Band bottom of a hexagonal array of quantum dots with plane group p6

A particle in the infinite continuum has H = −∇²/(4π²) + V. The cell is spanned by two unit vectors 120° apart. With centres in fractional coordinates, V = −3 in discs of radius 0.09 centred at (0.1, 1/3), (7/30, 0.9), (1/3, 7/30), (2/3, 23/30), (23/30, 0.1) and (0.9, 2/3); and V = 0 elsewhere. Bound its least energy E₀.

Bounds are rounded outwards (lower ones down, upper ones up), and each term in a sum's upper bound is rounded up. Percentage widths come from the printed numbers.

The discs fill f = 6×π×0.09²/(√3/2) ≈ 0.1763013 of the cell. So ⟨V⟩ ≈ −0.528904, its variance is σ² ≈ 1.307, and −3 ≤ E₀ ≤ −0.528. Wave vectors are listed in the reciprocal basis, so exp(2πi G·r) is periodic for integers G = (h, j), and |G|² = (4/3)[h² + hj + j²]. The ground state is periodic, and every wave but the constant has kinetic energy t = |G|² ≥ 4/3. Temple's bound fails, since 4/3 − 3 doesn't exceed ⟨V⟩. Capping all those t at 4/3 lowers H to 4/3 + V minus 4/3 times the projector on the constant. So E is a lower bound if 4/3 + V − E is positive, with harmonic mean at least 4/3. At E = −2.017 that mean is 1/(0.1763013/(4/3 − 0.983) + 0.8236987/(4/3 + 2.017)) ≈ 1.3349.

The Fourier coefficients are V(G) = V f F S, where F = 2J₁(x)/x at x = 2π|G| × radius, and S is the mean of exp(−2πi G·r) over the centres. Let w sum |V(G)|² over a set of equivalent G, so that by Parseval the w total σ². Off the constant, H ≥ t − 3, so by the Schur complement any E below −5/3 with Σ w/(t − 3 − E) ≤ ⟨V⟩ − E is a lower bound. Try E = −1.696, with F and w calculated from unrounded values:

G | count | t | x | F | S | w | w/(t − 1.304) ≤
(1, 0) | 6 | 4/3 | 0.65 | 0.948 | 0.138 | 0.028642 | 0.9765
(1, 1) | 6 | 4 | 1.13 | 0.848 | −0.386 | 0.1800 | 0.0668
(2, 0) | 6 | 16/3 | 1.31 | 0.801 | −0.390 | 0.1637 | 0.0407
(1, 2) | 6 | 28/3 | 1.73 | 0.671 | 0.464 | 0.1624 | 0.0203
(2, 1) | 6 | 28/3 | 1.73 | 0.671 | −0.279 | 0.0589 | 0.0074
(3, 0) | 6 | 12 | 1.96 | 0.591 | 0.127 | 0.00951 | 0.0009
(2, 2) | 6 | 16 | 2.26 | 0.483 | 0.411 | 0.06626 | 0.0046
(1, 3) | 6 | 52/3 | 2.35 | 0.450 | 0.900 | 0.2753 | 0.0172
(3, 1) | 6 | 52/3 | 2.35 | 0.450 | −0.458 | 0.07123 | 0.0045

The remaining 0.291, or 22% of σ², has t ≥ 64/3 and adds at most 0.0146. The total, 1.1535, is under ⟨V⟩ − E ≥ 1.1670, so E₀ ≥ −1.696, which beats −2.017.

In real space, cut out a disc of radius 0.148 around each dot, with a free (Neumann) wall, which can only lower the energy. These don't overlap, and H ≥ 0 between them. At E = −1.211 the radial solution J₀(qr) has q ≈ 8.404, no node, and u′/u ≈ −3.430 at r = 0.09. The outer solution, with decay rate 6.914 and no slope at the wall, has the lower value −3.432 there. Joined, they make a positive u with Hu ≥ Eu, so E₀ ≥ −1.211, which is better than −1.696.

Now keep all waves below t = Λ, and write [g] for a function's matrix in them. Schur's bound subtracts ([V²] − [V]²)/(Λ − 3 − E) from [V]. Capping the kinetic energy at Λ replaces [V] by [1/(Λ + V − E)]⁻¹ − Λ + E, since a positive g is at least [1/g]⁻¹. Either way, E is a lower bound if t plus that matrix has no eigenvalue below E.

waves | Λ | Ritz (upper) | Schur | capped | width/(⟨V⟩ − E₀) | time
1 | 4/3 | −0.52 | −2.38 | −2.02 | 869% | 3 ms
7 | 4 | −0.54 | −1.18 | −1.06 | 301% | 3 ms
19 | 28/3 | −0.62 | −0.81 | −0.79 | 98% | 4 ms
73 | 28 | −0.698 | −0.714 | −0.713 | 8.7% | 9 ms
199 | 76 | −0.7002 | −0.7045 | −0.7044 | 2.4% | 41 ms
595 | 676/3 | −0.70150 | −0.70228 | −0.70227 | 0.45% | 0.6 s

So −0.70227 ≤ E₀ ≤ −0.70150. The table's percentages take ⟨V⟩ − E₀ as 0.172596. From 73 waves on, the width falls about as Λ^−1.4. The Ritz state has kinetic energy 0.19, and 30% of its weight in the discs, which fill 18%.

Second-order perturbation theory has Σw/t ≈ 0.0215 + 0.0450 + 0.0307 + 0.0174 + 0.0063 + 0.0008 + 0.0041 + 0.0159 + 0.0041, plus at most 0.0137. Its energy, in [−0.689, −0.674], is provably too high.

At other strengths:

V scaled by | ⟨V⟩ | capped, one wave | E₀ from 199 waves
−1 | 0.529 | 0.169 | [0.4027, 0.4048]
0.25 | −0.132 | −0.220 | [−0.1421, −0.1418]
1 | −0.529 | −2.017 | [−0.7044, −0.7002]
4 | −2.116 | −10.925 | [−5.343, −5.251]